A waveguide of width 2 with two bulges

x | 0 | 4 | 10 | 13 | 14 | 16 | 19 | 22
ceiling | 2 | 1 | 2 | −2 | −1 | −3 | −3 | −3
floor | 0 | −1 | −2 | −3 | −4 | −4 | −4 | −5

Two hard walls run straight between these heights, and level beyond them. Bound the eigenvalues λₙ of −∇² below the continuum.

Bounds are rounded outwards (lower ones down, upper ones up), and all levels with the potential V are rounded down. Gaps and percentages come from the printed numbers, and those over 300% keep two significant digits.

The continuum's edge is π²/4 = 2.467401. A cross-section of width w costs at least V = π²/w², so the lowest level of −f″ + Vf is a lower bound. Trial states f(x) times the local transverse ground state instead see W = V + (π²(a² + ab + b²)/3 + (a − b)²/4)/w², where a and b are the floor's and ceiling's slopes. So every level of −f″ + Wf is an upper bound (Born–Huang).

x | w | a, b | Ww²
0 to 4 | 2 | −1/4, −1/4 | 17π²/16 = 10.49
4 to 10 | 2 to 4 | −1/6, 1/6 | 109π²/108 + 1/36 = 9.989
10 to 13 | 4 to 1 | −1/3, −4/3 | 16π²/9 + 1/4 = 17.80
13 to 14 | 1 to 3 | −1, 1 | 4π²/3 + 1 = 14.16
14 to 16 | 3 to 1 | 0, −1 | 4π²/3 + 1/4 = 13.41
16 to 19 | 1 | 0, 0 | π² = 9.870
19 to 22 | 1 to 2 | −1/3, 0 | 28π²/27 + 1/36 = 10.26

At the energy edge − κ², the solution that decays on the left starts with f′/f = κ. By Sturm, a level lies lower exactly if f has a node or ends with f′/f < −κ. In unit steps, integrate with each step's least V at κ = 1.3, and with its largest W at κ = 1. The integration carries unrounded values.

to x | w there | least V | f′/f | largest W | f′/f
1 | 2 | 2.467 | 1.300 | 2.622 | 1.065
2 | 2 | 2.467 | 1.300 | 2.622 | 1.073
3 | 2 | 2.467 | 1.300 | 2.622 | 1.074
4 | 2 | 2.467 | 1.300 | 2.622 | 1.074
5 | 7/3 | 1.813 | 1.050 | 2.497 | 1.022
6 | 8/3 | 1.388 | 0.831 | 1.835 | 0.706
7 | 3 | 1.097 | 0.639 | 1.405 | 0.373
8 | 10/3 | 0.888 | 0.462 | 1.110 | −0.024
9 | 11/3 | 0.734 | 0.284 | 0.899 | −0.755
10 | 4 | 0.617 | 0.088 | 0.743 | node
11 | 3 | 0.617 | −0.075 | 1.977 | –
12 | 2 | 1.097 | 0.230 | 4.449 | –
13 | 1 | 2.467 | 1.172 | 17.796 | –
14 | 3 | 1.097 | 0.709 | 14.159 | –
15 | 2 | 1.097 | 0.608 | 3.352 | –
16 | 1 | 2.467 | 1.232 | 13.409 | –
17 | 1 | 9.870 | 3.009 | 9.870 | –
18 | 1 | 9.870 | 3.015 | 9.870 | –
19 | 1 | 9.870 | 3.015 | 9.870 | –
20 | 4/3 | 5.552 | 2.194 | 10.263 | –
21 | 5/3 | 3.553 | 1.682 | 5.773 | –
22 | 2 | 2.467 | 1.325 | 3.695 | –

The first ends above −1.3 with no node, so no level is below 0.7774. The second has a node, so λ₁ ≤ 1.468. These and finer steps give these levels, where with V only the first is a bound:

step | levels with V | with W
1 | 0.9078, 1.442, 1.776, 2.100 | 1.269, 2.050
1/4 | 0.9868, 1.590, 2.210 | 1.155, 1.866
1/32 | 1.013, 1.633, 2.271 | 1.127, 1.820

Cutting off a lead 1.5 widths down with a Robin wall of coefficient κ leaves a tail that costs at least its threshold minus κ². So λₙ is at least the smaller of that and the cut region's n-th level, which finite elements bound by Lehmann–Goerisch. The same functions, with tails that decay at the rate κ, give upper bounds. Binding is the edge minus the upper bound.

n | κ | lower | upper | binding/edge | gap/binding
1 | 1.167 | 1.10448 | 1.10449 | 55.2% | 0.00073%
2 | 0.8312 | 1.77636 | 1.77637 | 28.0% | 0.0014%
3 | 0.1939 | 2.42978 | 2.42979 | 1.52% | 0.027%

Neumann cuts at x = 0 and 22 leave level 4 at or above 2.712, so exactly three levels lie below the edge. Of the binding energies of the first three, in steps of 1/32, V gives 107%, 121% and 520%, and W gives 98%, 94% and nothing.